Weighted cluster bounds for the spinless t–V model on a chain with triangles, four-rings and four sites per cell at n = 5/8

Spinless fermions move on an infinite one-dimensional lattice with sites A, B, C and D in each cell. Each cell's bonds, with the far end's cell offset in brackets, are of five types:
  α: A–C, C–A(1)
  β: A–D
  γ: B–C, C–B(1)
  δ: B–D
  ζ: B–B(1)
Coordination numbers are 3 for A, 5 for B, 4 for C, and 2 for D.

  H = Σ_bonds [−t T_ij + V n_i n_j],

with T_ij = c†_i c_j + h.c. and n_i = c†_i c_i. Here t = 1 and V = 2. There are n = 5/8 fermions per site, or 5/2 per cell, and e is the ground-state energy per site. How well do clusters of 2 to 14 sites bound e from below?

Bounds are rounded outwards (lower ones down, upper ones up), and levels are rounded down unless marked “about”; a tiny safety margin can shift even round values. Unless stated otherwise, gaps and percentages come from the printed numbers.

Single bonds. Sharing each site's terms equally among its bonds writes H − μ Σ n_i, with μ = 8, as a sum of two-site operators h.
  α, 2 per cell (1 = A, 2 = C): h = −T_12 + 2 n_1 n_2 − (8/3) n_1 − 2 n_2. With N = 0 to 2 fermions the lowest levels are 0, −7/3 − (1/3)√10 ≥ −3.3875 and −8/3.
  β, 1 per cell (1 = A, 2 = D): h = −T_12 + 2 n_1 n_2 − (8/3) n_1 − 4 n_2. The levels are 0, −10/3 − (1/3)√13 ≥ −4.5352 and −14/3.
  γ, 2 per cell (1 = B, 2 = C): h = −T_12 + 2 n_1 n_2 − 1.6 n_1 − 2 n_2. The levels are 0, −1.8 − 0.2√26 ≥ −2.8199 and −1.6.
  δ, 1 per cell (1 = B, 2 = D): h = −T_12 + 2 n_1 n_2 − 1.6 n_1 − 4 n_2. The levels are 0, −2.8 − 0.2√61 ≥ −4.3621 and −3.6.
  ζ, 1 per cell (1 = B, 2 = B): h = −T_12 + 2 n_1 n_2 − 1.6(n_1 + n_2). The levels are 0, −2.6 and −1.2.
A cell has ⟨Σ n_i⟩ = 2.5, so e ≥ [2 × (−3.3875) − 4.6667 + 2 × (−2.8199) − 4.3621 − 2.6 + 8 × 2.5]/4 = −1.0109.

Upper bounds come from trial states. Uncorrelated sites, filled at random, have energy 175/128. A Hartree–Fock state with about equal densities on equivalent sites gives e ≤ 0.2980. Matrix-product states of bond dimension 16 and 40 give e ≤ 0.2787 and 0.2785. A gap is the distance from a lower bound to 0.2785, relative to the energy 175/128 − 0.2785 ≈ 1.0887 gained over the uncorrelated sites.

Anderson's clusters. Averaging a ground state over the lattice's symmetries keeps its energy and gives equivalent terms equal means. So if a cluster operator h has the same total coefficient, for each type of term, as one cell of H − μ Σ n_i, then 4e − 2.5μ = ⟨h⟩, which is at least the lowest level λ of h over all sectors of particle number. Each bound has its own best μ, and a cluster's means refer to a mixture of the lowest states of h with the right density. Several clusters (I, II, …) may share h, and then their λ add. In equal sharing, each of them counts once for every symmetric copy that it has per cell. The table gives the lower bound on e when each total is shared equally, and when the shares are optimized. Sites are named by position, so B1 is site B of cell 1.
row | sites | shape | bonds | largest sector | equal weights | optimized | gap | seconds
(a) | B0 C0 B1; A0 B0 D0; A0 B0 C0 | triangle; path; path | 2γ 1ζ; 1β 1δ; 1α 1γ | 3 | −0.5974 | −0.2250 | 46% | <0.1
(b) | A0 B0 D0; B0 C0 B1; A0 C0 D0 | path; triangle; path | 1β 1δ; 2γ 1ζ; 1α 1β | 3 | −0.6857 | −0.2356 | 47% | <0.1
(c) | A0 B0 C0 D0; A0 B0 C0 B1 | 4-ring; triangle, one dangling site | 1α 1β 1γ 1δ; 1α 2γ 1ζ | 6 | −0.3108 | −0.1553 | 40% | 0.1
(d) | A0 B0 C0 D0; A0 B0 D0 B1 | 4-ring; path | 1α 1β 1γ 1δ; 1β 1δ 1ζ | 6 | −0.6511 | −0.2886 | 52% | 0.1
(e) | A0 B0 C0 D0 B1 | triangle, 4-ring | 1α 1β 2γ 1δ 1ζ | 10 | −0.2251 | −0.1257 | 37% | <0.1
(f) | B0 C0 A1 B1 C1 D1 | triangle, three 4-rings | 2α 1β 3γ 1δ 1ζ | 20 | −0.0737 | 0.1210 | 14% | 0.1
(g) | B0 C0 A1 B1 C1 D1 B2 | two triangles, three 4-rings | 2α 1β 4γ 1δ 2ζ | 35 | −0.1360 | 0.1368 | 13% | 0.1
(h) | A0 B0 C0 D0 A1 B1 C1 D1 | triangle, four 4-rings | 3α 2β 3γ 2δ 1ζ | 70 | −0.0235 | 0.1381 | 13% | 0.3
(i) | A0 B0 C0 A1 B1 C1 D1 B2 | two triangles, three 4-rings, one dangling site | 3α 1β 4γ 1δ 2ζ | 70 | −0.2546 | 0.1863 | 8.5% | 0.3
(j) | C0 A1 B1 C1 D1 A2 B2 C2 D2 | triangle, six 4-rings | 4α 2β 4γ 2δ 1ζ | 126 | 0.1148 | 0.1607 | 11% | 0.2
(k) | A0 B0 C0 A1 B1 C1 D1 A2 B2 | two triangles, three 4-rings, two dangling sites | 4α 1β 4γ 1δ 2ζ | 126 | −0.2762 | 0.2018 | 7.0% | 0.2
(l) | B0 C0 A1 B1 C1 D1 A2 B2 C2 D2 | two triangles, six 4-rings | 4α 2β 5γ 2δ 2ζ | 252 | 0.0443 | 0.2166 | 5.7% | 0.7
(m) | A0 B0 C0 D0 A1 B1 C1 D1 A2 B2 C2 D2 | two triangles, seven 4-rings | 5α 3β 5γ 3δ 2ζ | 924 | 0.0988 | 0.2258 | 4.8% | 2
(n) | A0 B0 C0 A1 B1 C1 D1 A2 B2 C2 D2 B3 | three triangles, six 4-rings, one dangling site | 5α 2β 6γ 2δ 3ζ | 924 | −0.1506 | 0.2361 | 3.9% | 3
(o) | B0 C0 A1 B1 C1 D1 A2 B2 C2 D2 A3 B3 C3 D3 | three triangles, nine 4-rings | 6α 3β 7γ 3δ 3ζ | 3432 | 0.1072 | 0.2412 | 3.4% | 13
With equal weights (d), (g), (i), (k), (l), (m), (n) and (o) each lose to some smaller cluster. Optimized, (f) with 6 sites beats every equal-weight row. At equal size, optimized (k) beats (j) despite having fewer bonds.

Number the sites as listed, from 1. Row (a) has bonds γ 12 23, ζ 13 in I, β 13, δ 23 in II and α 13, γ 23 in III. Its optimized weights, at μ = 7.97, round to
  h on I = −1.72(T_12 + T_23)/2 − T_13 + 3.71(n_1 n_2 + n_2 n_3)/2 + 2 n_1 n_3 − 5.92(n_1 + n_3)/2 − 2.56 n_2.
  h on II = −T_13 − T_23 + 2 n_1 n_3 + 2 n_2 n_3 − 2.13 n_1 − 2.04 n_2 − 7.97 n_3.
  h on III = −2 T_13 − 0.28 T_23 + 4 n_1 n_3 + 0.29 n_2 n_3 − 5.84 n_1 − 0.01 n_2 − 5.41 n_3.
With 0, 1, 2, … fermions the lowest levels are about 0.00, −4.663, −4.665, −2.77 on I; 0.00, −8.29, −8.519, −8.14 on II; 0.00, −7.641, −7.642, −6.97 on III. The proved minima give e ≥ [−4.6651 − 8.5193 − 7.6422 + 7.97 × 2.5]/4 = −0.2254. A separate certificate, not shown, has less rounded coefficients, and its own minima over all particle numbers give −0.2250.

Row (e) has bonds α 13, β 14, γ 23 35, δ 24, ζ 25. Its optimized weights, at μ = 3.21, round to
  h = −2 T_13 − T_14 − 1.39 T_23 − 0.61 T_35 − T_24 − T_25 + 4 n_1 n_3 + 2 n_1 n_4 + 2.05 n_2 n_3 + 1.95 n_3 n_5 + 2 n_2 n_4 + 2 n_2 n_5 − 3.21 n_1 − 2.62 n_2 − 0.59 n_5 − 3.21 n_3 − 3.21 n_4.
The levels are about 0.00, −6.03, −8.525, −8.528, −5.46, 1.16. The proved minimum gives e ≥ [−8.5279 + 3.21 × 2.5]/4 ≥ −0.1258. A separate certificate with less rounded coefficients gives −0.1257.

Row (f) has bonds α 23 35, β 36, γ 12 24 45, δ 46, ζ 14. Its optimized weights, at μ = 4.12, round to
  h = −1.02 T_23 − 0.98 T_35 − T_36 − 0.13 T_12 − 0.78 T_24 − 1.09 T_45 − T_46 − T_14 + 2.16 n_2 n_3 + 1.84 n_3 n_5 + 2 n_3 n_6 + 2.02 n_1 n_2 + 1.94 n_2 n_4 + 0.04 n_4 n_5 + 2 n_4 n_6 + 2 n_1 n_4 − 4.12 n_3 − 1.14 n_1 − 2.98 n_4 − 3.13 n_2 − 0.99 n_5 − 4.12 n_6.
The levels are about 0.00, −5.92, −9.00, −9.822, −9.817, −7.24, −2.48. The proved minimum gives e ≥ [−9.8216 + 4.12 × 2.5]/4 = 0.1196. A separate certificate with less rounded coefficients gives 0.1210.

Row (k) has bonds α 13 34 46 68, β 47, γ 23 35 56 69, δ 57, ζ 25 59. In its certificate, at μ = 4.95, h is the sum over rows of the coefficient times the average of the operators.
operators | equal share | mean at equal shares (uncertified) | optimized coefficient, rounded
T_ij on α bonds, total −2:
  T_13, T_68 | 1/2 | 0.61 | −0.6
  T_34, T_46 | 1/2 | 0.18 | −1.4
T_ij on γ bonds, total −2:
  T_23, T_69 | 1/2 | 0.64 | −0.28
  T_35, T_56 | 1/2 | 0.16 | −1.72
n_i n_j on α bonds, total 4:
  n_1 n_3, n_6 n_8 | 1/2 | 0.27 | 1.53
  n_3 n_4, n_4 n_6 | 1/2 | 0.02 | 2.47
n_i n_j on γ bonds, total 4:
  n_2 n_3, n_6 n_9 | 1/2 | 0.24 | 1.74
  n_3 n_5, n_5 n_6 | 1/2 | 0.02 | 2.26
n_i on A, total −4.95:
  n_1, n_8 | 2/3 | 0.82 | −1.19
  n_4 | 1/3 | 0.09 | −3.76
n_i on B, total −4.95:
  n_2, n_9 | 2/3 | 0.77 | −1.64
  n_5 | 1/3 | 0.07 | −3.31
The terms that leave no choice add −T_47 − T_57 − (T_25 + T_59)/2 + 2 n_4 n_7 + 2 n_5 n_7 + 2(n_2 n_5 + n_5 n_9)/2 − 4.95(n_3 + n_6)/2 − 4.95 n_7.
The levels are about 0.00, −6.07, −9.04, −11.20, −11.566, −11.568, −11.568, −11.10, −9.84, −5.80. The proved minimum gives e ≥ [−11.5684 + 4.95 × 2.5]/4 ≥ 0.2016. A separate certificate with less rounded coefficients gives 0.2018. Equal weights let ⟨n_1⟩ exceed ⟨n_4⟩ by 0.73, and the optimum brings both to about 0.55.

Reweighting (k) gains 0.4780, or 86% of its gap at equal weights. By the unrounded bounds of separate runs, reweighting only n_i gives 89% of that gain, only n_i n_j gives 39% and only T_ij gives 23%. Reweighting all but n_i gives 62%, all but n_i n_j gives over 99% and all but T_ij gives 93%.

The gap 0.0767 of (k) splits among the terms of H by the difference of their uncertified means:
term | coefficient per site | mean in the bound | in the best trial state | part of the gap
T_ij on α bonds | −0.5 | 0.507 | 0.434 | 0.037
T_ij on β bonds | −0.25 | 0.243 | 0.361 | −0.030
T_ij on γ bonds | −0.5 | 0.285 | 0.297 | −0.006
T_ij on δ bonds | −0.25 | 0.314 | 0.239 | 0.019
T_ij on ζ bonds | −0.25 | 0.555 | 0.462 | 0.023
n_i n_j on α bonds | 1 | 0.250 | 0.251 | 0.001
n_i n_j on β bonds | 0.5 | 0.489 | 0.364 | −0.063
n_i n_j on γ bonds | 1 | 0.201 | 0.262 | 0.061
n_i n_j on δ bonds | 0.5 | 0.314 | 0.347 | 0.017
n_i n_j on ζ bonds | 0.5 | 0.047 | 0.083 | 0.018

Result: 0.2412 ≤ e ≤ 0.2785, a gap of 3.4%. The lower bound comes from row (o), by a separate certificate that is not shown. The best mean-field energy found, 0.2980, is too high by 0.0195 to 0.0568.